Stretching zero-point energy of HNF

Consider the 2 bonds of HNF, leaving out all other motion: 1 is N–F (1.372 Å, a = 2.02 Å⁻¹); 2 is N–H (1.034 Å, a = 2.2 Å⁻¹). With Δrᵢ a bond's extension and aᵢ its Morse parameter, let xᵢ = aᵢΔrᵢ ∈ ℝ, pᵢ = −i∂/∂xᵢ and yᵢ = 1 − exp(−xᵢ). Wilson's kinetic matrix and B3LYP/def2-TZVPP force constants, rounded and without couplings under 0.4%, give symmetric matrices g and f. In cm⁻¹, H = p·gp + y·fy, with

p·gp = 8.53p₁² + 86.8p₂² − 1.9p₁p₂,
y·fy = 34100y₁² + 31300y₂² + 540y₁y₂.

Bound its lowest eigenvalue E. All claims are about this model, not about experiment.

Bounds, including any figure marked "at least" or "at most", are rounded outwards (lower ones down, upper ones up); within lower bounds, ε and d·η/2 are rounded up, and the bonds' energies down. The percentages below come from the printed numbers.

Uncoupled, each bond would be a Morse oscillator with energy √(gᵢᵢfᵢᵢ) − gᵢᵢ/4, in all 537.1939 + 1626.5840 = 2163.7779. Since |2gᵢⱼpᵢpⱼ| ≤ ε(gᵢᵢpᵢ² + gⱼⱼpⱼ²) for ε = |gᵢⱼ|/√(gᵢᵢgⱼⱼ), and likewise for f, paying for the cross terms leaves the shares (0.965, 0.965) of the gᵢᵢ and (0.991, 0.991) of the fᵢᵢ. So E ≥ 525.35 + 1590.93 = 2116.28, and with one quantum in bond 1 the next level is at least 3154.65.

Completing a square with any vector field F(x) gives p·gp ≥ div F − F·g⁻¹F. Take F = N(y − η) for a matrix N with diagonal d, so that div F = Σdᵢ(1 − yᵢ), and put η = f⁻¹d/2. What remains is a quadratic form, and

E ≥ tr N − d·η/2 whenever f − Nᵀg⁻¹N ⪰ 0.

For N = diag(526.6, 1635.3) that matrix has the pivots 1550, 2.57, and E ≥ 2161.9 − 23.29. The choice N = √(gf) makes the matrix vanish. Its trace is half the sum of the harmonic frequencies 1078.0, 3296.5, which before their rounding is at least 2187.2314. It has d = (539.04, 1648.19) and η = (0.00770, 0.0263), whose unrounded values give d·η/2 ≤ 23.7171. A rounded version that passes the test exactly is N = [539.04, −12.54; −4.1, 1648.19], which gives 2163.5129.

From above, take the product of exp(−bᵢ(1 − mᵢ)xᵢ + bᵢyᵢ), with b = (63.23, 18.99) and means ⟨y⟩ = m = (0.0077, 0.0263). Its energy is 1070.090 (kinetic) + 1070.018 (variances) + 23.781 (m·fm). Ritz's method multiplies it by polynomials in y. Each distance below is to the best opposite bound, 2163.516039 or 2163.516043, relative to the anharmonic correction 23.7171.

method | bound | distance | time
N diagonal | ≥ 2138.61 | 105% | 20 ms
N full (4 entries) | ≥ 2163.5143 | 0.0073% | 2 ms
degree 0 (1 function) | ≤ 2163.89 | 1.6% | 10 ms
degree 2 (6 functions) | ≤ 2163.5228 | 0.029% | 10 ms
degree 4 (15 functions) | ≤ 2163.516061 | 9.3×10⁻⁵% | 10 ms
degree 6 (28 functions) | ≤ 2163.516043 | 1.7×10⁻⁵% | 20 ms

Temple's inequality, with the variance 0.003195 at degree 6 and the next level's bound 3154.65, gives E ≥ 2163.516039. That beats the full N. So 2163.516039 ≤ E ≤ 2163.516043 for HNF, and the uncoupled value is too high by at least 0.26.

Relative to the diagonal, bonds 1 and 2 are coupled by −0.035 in g and 0.008 in f, and their y's have correlation −0.019 in the Ritz state. Ignoring it costs at most 25 from below (N diagonal) and at most 0.38 from above (a product).

For other masses, recalculate the full N, and the Ritz value at degree 6 with b and m adapted to the new g. A deuteron on bond 2 makes g₂₂ = 46.35 and 1729.5818 ≤ E ≤ 1729.5842.

Gaps and ratios use the printed bounds unless stated. Intermediate decimals and uncertified values are each rounded from full precision. The final lower bound is from Temple's inequality. The rounded N that is printed proves less.